Handy–Bessis bounds for the asymmetric double well 0.1x⁶ − x³ − 0.5x²

A particle on the whole line has H = ½p² + V, with V = 0.1x⁶ − x³ − 0.5x² and ħ = m = 1. V has a local minimum of −4.05 at x ≈ 1.81; a local minimum of −0.0184 at x ≈ −0.331; a local maximum of 0 at x = 0. Bound the lowest level, E₀.

Bounds, including derived ones, are rounded outwards (lower ones down, upper ones up). Widths come from the printed numbers.

The lowest state has no node, so μₜ = ∫xᵗψ dx are the moments of a positive measure. For a test function h, (H − E)h = R with
  R = −0.5h″ + (0.1x⁶ − x³ − 0.5x² − E)h.
At E = E₀, ∫Rψ dx = 0. Taking h = xᵗ gives
  0.1μₜ₊₆ − μₜ₊₃ − 0.5μₜ₊₂ − Eμₜ − 0.5t(t − 1)μₜ₋₂ = 0
With μ₀ = 1, in terms of E, μ₁, μ₂, μ₃, μ₄ and μ₅,
  μ₆ = 10E + 5μ₂ + 10μ₃
  μ₇ = 10Eμ₁ + 5μ₃ + 10μ₄
  μ₈ = 10 + 10Eμ₂ + 5μ₄ + 10μ₅
  μ₉ = 100E + 30μ₁ + 50μ₂ + 100μ₃ + 10Eμ₃ + 5μ₅

Their Hankel matrix must be positive. For instance,
  μ₄μ₆ − μ₅² = 10Eμ₄ + 5μ₂μ₄ + 10μ₃μ₄ − μ₅² ≥ 0
Where that fails, some h has R > 0, which the integral above forbids at E₀. At E = −3,
  h = x⁶ − 10x⁴ − 30x³ + 130x² − 94x + 57
  h″ = 30x⁴ − 120x² − 180x + 260
  R = 0.1x¹² − x¹⁰ − 4x⁹ + 12.5x⁸ + 0.6x⁷ + 43.7x⁶ − 115x⁵ − 16x⁴ − 100x³ + 421.5x² − 192x + 41
R is positive, with minimum 2.5 at x ≈ 1.82. As h > 0 too, the local energy E + R/h exceeds E, and E₀ > −3 (Barta).
At E = −1,
  h = x⁸ − 6x⁷ + 5x⁶ + 20x⁵ − 10x⁴ − 44x³ + 20x² − 50x + 36
  h″ = 56x⁶ − 252x⁵ + 150x⁴ + 400x³ − 120x² − 264x + 40
  R = 0.1x¹⁴ − 0.6x¹³ + 0.5x¹² + x¹¹ + 4.5x¹⁰ − 6.4x⁹ − 19.5x⁸ − 11x⁷ + 29.6x⁶ + 148x⁵ − 45x⁴ − 255x³ + 62x² + 82x + 16
R is positive, with minimum 2.7 at x ≈ 1.12. Here h changes sign at x ≈ 0.657 and 2.58. Kept only where h < 0, so that hR < 0, the test function is a trial state of energy below E, so E₀ < −1.
The table has the best bounds found as more moments are used, each with an exactly checked h. Diagonalization guides the search for E. The interval's width is relative to the first excitation energy, E₁ − E₀ ≈ 2.41.

moments up to | matrix size | E₀ | width | seconds
x⁶ | 4 | ≥ −4.1 | — | 0.03
x⁸ | 5 | ≥ −4.1 | — | 0.03
x¹⁰ | 6 | ≥ −3.1 | — | 0.03
x¹² | 7 | [−2.7, 0.3] | 1.2 | 0.05
x¹⁴ | 8 | [−2.7, −1.3] | 0.58 | 0.05
x¹⁶ | 9 | [−2.34, −1.68] | 0.27 | 0.06
x²⁰ | 11 | [−2.13, −1.97] | 0.066 | 0.07
x²⁴ | 13 | [−2.045, −2.010] | 0.015 | 0.1
x²⁸ | 15 | [−2.0395, −2.0327] | 0.0028 | 0.1
x³² | 17 | [−2.0360, −2.0346] | 5.8×10⁻⁴ | 0.2
x⁴⁰ | 21 | [−2.035242, −2.035203] | 1.6×10⁻⁵ | 0.3

Any positive factor may multiply both the measure and the test function, which changes the recursion. With moments up to x²⁰, and factors scaled to the diagonalized state's size:

factor | E₀ | width
exp(−0.04x²) | [−2.12, −1.96] | 0.066
exp(−0.1x²) | [−2.10, −1.95] | 0.062
exp(−0.2x²) | [−2.071, −1.94] | 0.054
exp(−0.006x⁴) | [−2.10, −1.97] | 0.054
exp(−0.015x⁴) | [−2.066, −1.989] | 0.032
exp(−0.04x⁴) | [−2.0399, −2.020] | 0.0083

With the factor exp(−0.04x⁴),
  R = −0.5h″ + 0.16x³h′ + (0.0872x⁶ − x³ − 0.26x² − E)h
  0.0872μₜ₊₆ − μₜ₊₃ + 0.02(8t − 13)μₜ₊₂ − Eμₜ − 0.5t(t − 1)μₜ₋₂ = 0
At E = −2.5,
  h = x⁶ − 6x⁵ + 10x⁴ − 6x³ + 14x² − 16x + 12
  h′ = 6x⁵ − 30x⁴ + 40x³ − 18x² + 28x − 16
  h″ = 30x⁴ − 120x³ + 120x² − 36x + 28
  R = 0.0872x¹² − 0.5232x¹¹ + 0.872x¹⁰ − 1.5232x⁹ + 7.9208x⁸ − 14.6352x⁷ + 13.3464x⁶ − 30.32x⁵ + 26.84x⁴ + 34.6x³ − 28.12x² − 22x + 16
R is positive, with minimum 0.36 at x ≈ 1.85. Also h > 0, so E₀ > −2.5.
At E = −1.6,
  h = x⁸ − 10x⁷ + 20x⁶ + 60x⁵ − 100x⁴ − 140x³ + 70x² − 200x + 50
  h′ = 8x⁷ − 70x⁶ + 120x⁵ + 300x⁴ − 400x³ − 420x² + 140x − 200
  h″ = 56x⁶ − 420x⁵ + 600x⁴ + 1200x³ − 1200x² − 840x + 140
  R = 0.0872x¹⁴ − 0.872x¹³ + 1.744x¹² + 4.232x¹¹ + 2.3x¹⁰ − 40.808x⁹ − 38.296x⁸ + 98.96x⁷ + 110.36x⁶ + 205.2x⁵ − 255.8x⁴ − 854x³ + 699x² + 100x + 10
R is positive, with minimum 2.6 at x ≈ 1.22. Here h changes sign at x ≈ 0.259 and 2.48, so E₀ < −1.6.

moments up to | E₀ with this factor | width | seconds
x⁶ | ≥ −3.8 | — | 0.02
x⁸ | [−3.1, 1.5] | 1.9 | 0.04
x¹⁰ | [−2.9, −1.1] | 0.75 | 0.03
x¹² | [−2.40, −1.4] | 0.41 | 0.03
x¹⁴ | [−2.13, −1.71] | 0.17 | 0.04
x¹⁶ | [−2.13, −1.98] | 0.062 | 0.05
x²⁰ | [−2.0399, −2.020] | 0.0083 | 0.06
x²⁴ | [−2.0370, −2.03472] | 9.5×10⁻⁴ | 0.09
x²⁸ | [−2.03530, −2.03504] | 1.1×10⁻⁴ | 0.2
x³² | [−2.035229, −2.035202] | 1.1×10⁻⁵ | 0.2
x⁴⁰ | [−2.03521516, −2.03521491] | 1.0×10⁻⁷ | 0.4

Let E* be the lowest level for V = 0.1x⁶ − 0.5x³ − 0.5x². With test functions exp(−0.04x⁴) h,
  R = −0.5h″ + 0.16x³h′ + (0.0872x⁶ − 0.5x³ − 0.26x² − E)h
  0.0872μₜ₊₆ − 0.5μₜ₊₃ + 0.02(8t − 13)μₜ₊₂ − Eμₜ − 0.5t(t − 1)μₜ₋₂ = 0
  μ₆ = (1250E + 325μ₂ + 625μ₃)/109
  μ₇ = (1250Eμ₁ + 125μ₃ + 625μ₄)/109
  μ₈ = (1250 + 1250Eμ₂ − 75μ₄ + 625μ₅)/109
At E = −0.6,
  h = x⁶ − 3x⁵ − 4x⁴ + 7x³ + 13x² + 4x + 28
  h′ = 6x⁵ − 15x⁴ − 16x³ + 21x² + 26x + 4
  h″ = 30x⁴ − 60x³ − 48x² + 42x + 26
  R = 0.0872x¹² − 0.2616x¹¹ − 0.3488x¹⁰ + 0.1104x⁹ + 3.3336x⁸ + 0.7288x⁷ − 1.9784x⁶ − 6.76x⁵ − 18.62x⁴ + 19.8x³ + 24.52x² − 18.6x + 3.8
R is positive, with minimum 0.39 at x ≈ 1.47. Also h > 0, so E* > −0.6.
At E = 0.1,
  h = x⁴ + 3x³ − 20x − 24
  h′ = 4x³ + 9x² − 20
  h″ = 12x² + 18x
  R = 0.0872x¹⁰ + 0.2616x⁹ − 2.244x⁷ − 3.2128x⁶ + 0.66x⁵ + 9.9x⁴ + 13.7x³ + 0.24x² − 7x + 2.4
R is positive, with minimum 0.71 at x ≈ 0.354. Here h changes sign at x ≈ −1.43 and 2.37, so E* < 0.1.
Moments up to x⁴⁰ put E* in [−0.36062550, −0.36062543], and E* − E₀ in [1.67458941, 1.67458973].